Bazley's bounds for two particles on a 3-sphere, with inverse-quartic repulsion

Two spin-½ fermions on the surface of a 3-sphere in ℝ⁴ have H = −½(∇₁² + ∇₂²) + V, with V = 30/r⁴ along the chord r, for unit radius. E is the lowest level of symmetry ³P°, whose states are functions of r times z₁ − z₂.

Bounds are rounded outwards (lower ones down, upper ones up); a tiny safety margin can shift even round values. Gaps come from the printed numbers.

Write the state as f(r) times the free state with orbital momenta 0 and 1. On f, H = 3/2 + K + V, and means ⟨…⟩ have the weight r⁴(4 − r²)^(1/2) on [0, 2]. Here Krᵏ = ¼k(k + 6) rᵏ − k(k + 3) rᵏ⁻², so Kr² = −10 + 4r². ⟨Krᵏ⟩ = 0 gives ⟨r⁻⁴⟩ = 1/2, ⟨r⁻²⟩ = 1/2, ⟨r²⟩ = 5/2, ⟨r⁴⟩ = 7, ⟨r⁶⟩ = 21 and ⟨r⁸⟩ = 66.

K has eigenfunctions f₀ = 1 and f₁ = 1 − (2/5)r², at 0 and 4, and ⟨f₁²⟩ = ⟨1 − (4/5)r² + (4/25)r⁴⟩ = 1 − 2 + 28/25 = 3/25. If P projects on the first n, Schwarz's inequality gives Bazley's V ≥ P(PV⁻¹P)⁻¹P. K plus this smaller operator is an n × n matrix with all other levels untouched, so its levels are lower bounds. V⁻¹ = r⁴/30 needs
⟨f₀|r⁴|f₀⟩ = ⟨r⁴⟩ = 7
⟨f₀|r⁴|f₁⟩ = ⟨r⁴ − (2/5)r⁶⟩ = 7 − 42/5 = −7/5
⟨f₁|r⁴|f₁⟩ = ⟨r⁴ − (4/5)r⁶ + (4/25)r⁸⟩ = 7 − 84/5 + 264/25 = 19/25.
Normalized, V⁻¹ ≈ [[0.2333, −0.1347], [−0.1347, 0.2111]], which is inverted before rounding.
n = 1 gives the level 30/7 ≈ 4.286, but f₁ stays at 4, so only E − 3/2 ≥ 4.
For n = 2, inverting and adding K gives [[6.7857, 4.3301], [4.3301, 11.5000]], with lowest eigenvalue 9.14285 − √(2.35715² + 4.3301²) ≈ 4.213 < 10, so E − 3/2 ≥ 4.212.

From above, ⟨1/r⁴ − (2/5)/r²⟩ = 1/2 − 1/5 = 3/10 and ⟨1/r⁴ − (4/5)/r² + 4/25⟩ = 1/2 − 2/5 + 4/25 = 13/50 give the Ritz matrix [[15.000, 25.981], [25.981, 69.000]], with lowest eigenvalue 42 − √(27² + 25.981²) ≈ 4.530. Here are the bounds on E − 3/2, with gaps relative to V's shift of this level, about 4.25.
n | lower | upper | gap
1 | 4.000 | 15.001 | 259%
2 | 4.212 | 4.531 | 7.5%
4 | 4.25381 | 4.25480 | 0.023%
8 | 4.254434 | 4.254447 | 0.00031%
16 | 4.2544405592 | 4.2544405632 | 9.4×10⁻⁸%
Altogether 5.7544405592 ≤ E ≤ 5.7544405632.